The second heavy-hole miniband of a Ge/SiGe superlattice with three layers in 7 nm

At zero in-plane momentum, a heavy hole's envelope u(z) has H = −(d/dz) p (d/dz) + V, with p = (38.1/m) meV nm² for a relative mass m. These model layers repeat without end:

layer | material | d (nm) | V (meV) | m
1 | Si0.3Ge0.7 | 1 | 210 | 0.22
2 | Ge | 4 | 0 | 0.2
3 | Si0.15Ge0.85 | 2 | 100 | 0.21

Enclose miniband 2 for all Bloch vectors, in meV.

All bounds are rounded outwards (lower ones down, upper ones up). Widths, gaps and percentages come from the printed bounds.

A free (Neumann) cut lets u jump, so it can only lower the levels. A hard (Dirichlet) one forces u = 0, and can only raise them. Neither leaves any dependence on the Bloch vector. Cutting all three interfaces leaves boxes with levels V + p(jπ/d)², from j = 0 if free and j = 1 if hard. Here p ≈ 173.18, 190.50, 181.43 and pπ²/d² ≈ 1709.2, 117.51, 447.66. Rounded outwards, the free levels start 0, 100, 117 and the hard ones 118, 471, 548.

Each level is certified by a count. A layer's solution with end values u and w gives ⟨H − E⟩ = a(u² + w²) − 2buw, where q = √(|E − V|/p), a = pq cot qd and b = pq/sin qd (hyperbolic if E < V). Adding these forms gives an exact Schur complement, a cyclic matrix in which neighbouring interfaces couple by −b (the last by +b if u is antiperiodic). So the levels below E number Σ ⌊qd/π⌋, over layers with E > V, plus that matrix's negative pivots (Wittrick–Williams).

By Floquet theory the bottom of miniband 2 is the second antiperiodic level. At E = 127.4, with p and q unrounded in the later columns:

layer | E − V | q | qd | a | b
1 | −82.6 | 0.6906 | 0.691 | 199.878 | 160.144
2 | 127.4 | 0.8178 | 3.271 | 1195.951 | −1206.055
3 | 27.4 | 0.3886 | 0.777 | 71.667 | 100.535

From the interface before layer 1, the diagonal is 271.545, 1395.829, 1267.618 and the corner entry 100.535. These rounded entries have pivots 272, 1301, 0.091, of the same signs as the exact ones, so the count is 1 + 0 = 1 and the bottom is above 127.4.

The top of miniband 2 is the second periodic level. At E = 190.7:

layer | E − V | q | qd | a | b
1 | −19.3 | 0.3338 | 0.334 | 179.568 | 170.006
2 | 190.7 | 1.0005 | 4.002 | 163.922 | −251.394
3 | 90.7 | 0.7071 | 1.414 | 20.267 | 129.870

From the interface before layer 1, the diagonal is 199.835, 343.490, 184.189 and the corner entry −129.870. These rounded entries have pivots 200, 199, −0.058, of the same signs as the exact ones, so the count is 1 + 1 = 2 and the top is below 190.7.

Bisecting on the same count gives the levels for each choice of cut:

cut at | bottom ≥ | top ≤ | excess over the last row's width | time
every interface | 100 | 471 | 486% | –
middle of layer 1 only | 127.3 | 194.9 | 6.8% | 48 ms on average
middle of layer 2 only | 52 | 201 | 135% | –
middle of layer 3 only | 127.3 | 206.2 | 25% | –
no cut | 127.41 | 190.69 | – | 31 ms

With no cut, the bottom is also at most 127.42 and the top at least 190.68, so the width lies in [63.26, 63.28]. Miniband 1 ends in [49.95, 49.96], so the gap below lies in [77.45, 77.47]. Miniband 3 starts in [235.27, 235.28], so the gap above lies in [44.58, 44.60].